Rydberg blockade on a 21-site patch of the maple-leaf lattice, at detuning Δ = 1.5

21 atoms sit on a triangular grid of spacing 1 (dots are empty):
 .   1   2   3   4   .
   5   6   7   8   .
 9  10   .  11  12  13
  14  15  16  17  18
 .  19  20  21   .   .
A radius of 1.3 blockades 42 pairs. No such pair may be doubly excited. In units of half the Rabi frequency, H = −Σ σˣᵢ − Δk on the allowed configurations, where k counts excited atoms and Δ = 1.5. Bound the lowest energy E₀.

Bounds, including those on Hψ/ψ, ⟨k⟩ and the cliques' levels, are rounded outwards (lower ones down, upper ones up). Widths come from the printed bounds.

Keeping the blockade only inside the cliques {1,5,6}, {2,3}, {4}, {7,8,11}, {9,10,14}, {12,13,18}, {15,19,20}, {16,17,21} enlarges the space, which can only lower the energy. Each clique is then a superatom whose drive grows as √size, with lowest level −(1.5 + √(2.25 + 4×3))/2 > −2.638, −(1.5 + √(2.25 + 4×2))/2 > −2.351 and −(1.5 + √(2.25 + 4×1))/2 = −2, so E₀ ≥ −6×2.638 − 2.351 − 2 = −20.179.

Off-diagonal elements are ≤ 0, so E₀ ≥ min Hψ/ψ for any ψ > 0 (Barta). The N(k) configurations with k excitations leave at most F(k) atoms free to be excited. Take ψ = 0.88ᵏ. Then Hψ/ψ (last column) is lowest for an excited set that leaves the most free:
k | N | such a set | its free atoms | F | −k/0.88 − 1.5k − 0.88F ≥
0 | 1 | {} | {1…21} | 21 | −18.48
1 | 21 | {4} | {1,2,5,6,7,9…21} | 18 | −18.48
2 | 168 | {4,13} | {1,2,5,6,7,9,10,11,14,15,16,17,19,20,21} | 15 | −18.48
3 | 648 | {1,4,7} | {9,10,12…21} | 12 | −18.47
4 | 1263 | {1,4,7,9} | {12,13,15…21} | 9 | −18.47
5 | 1195 | {1,4,7,9,13} | {15,16,17,19,20,21} | 6 | −18.47
6 | 480 | {1,4,7,9,13,17} | {15,19,20} | 3 | −18.46
7 | 58 | {1,3,9,11,13,15,21} | {} | 0 | −18.46
So this ψ gives E₀ ≥ −18.48. From above, ψ = 1ᵏ weights the rows by N×1ᵏ ≈ 1, 21, 168, 648, 1263, 1195, 480, 58. The unrounded weights give ⟨k⟩ ≥ 4.333, so E₀ ≤ −(1.5 + 2/1)⟨k⟩ ≤ −15.16.

Now let ψ be any function of k. Barta gives E₀ ≥ −18.47 if every ratio r(k) = ψ(k+1)/ψ(k) has F(k)r(k) ≤ 18.47 − 1.5k − k/r(k−1). Rounding each down:
  r(0) = 18.47/21 → 0.879
  r(1) = (18.47 − 1.5 − 1/0.879)/18 → 0.879
  r(2) = (18.47 − 3 − 2/0.879)/15 → 0.879
  r(3) = (18.47 − 4.5 − 3/0.879)/12 → 0.879
  r(4) = (18.47 − 6 − 4/0.879)/9 → 0.879
  r(5) = (18.47 − 7.5 − 5/0.879)/6 → 0.88
  r(6) = (18.47 − 9 − 6/0.88)/3 → 0.883
and finally 18.47 − 10.5 − 7/0.883 ≈ 0.042 ≥ 0. This is a tridiagonal eigenproblem with squared off-diagonals (k+1)F(k) = 21, 36, 45, 48, 45, 36, 21. Rayleigh's upper bound replaces F(k) by its mean (k+1)N(k+1)/N(k), giving 21, 2²×168/21 ≈ 32.0, 3²×648/168 ≈ 34.7, 4²×1263/648 ≈ 31.2, 5²×1195/1263 ≈ 23.7, 6²×480/1195 ≈ 14.5, 7²×58/480 ≈ 5.92.

Barta's and Rayleigh's bounds, each optimized separately, with parameters counted after symmetry and widths relative to the 5.5545 that driving provably gains below −10.5:
  ψ(k), from the two tridiagonal eigenvalues (7 parameters): [−18.4623, −15.2428], 58%
  a factor per excited atom (21 parameters, 0.1 s): [−18.4623, −15.9369], 45%
  × a function of k (27 parameters, 0.2 s): [−17.7792, −15.9452], 33%
  × a factor per free atom (46 parameters, 0.7 s): [−16.5602, −16.0349], 9.5%
  × pair factors at distance 2 in the blockade graph (89 parameters, 4 s): [−16.3724, −16.0406], 6.0%
  eigenvector (all 3834 configurations): [−16.0546, −16.0545]

Elsewhere ψ(k) gives [−4.53, −4.22] at Δ = −4, [−12.13, −10.04] at Δ = 0, [−21.01, −17.60] at Δ = 2 and [−141.05, −140.29] at Δ = 20. For large Δ the ends approach −7Δ − 21/Δ and −7Δ − 5.92/Δ.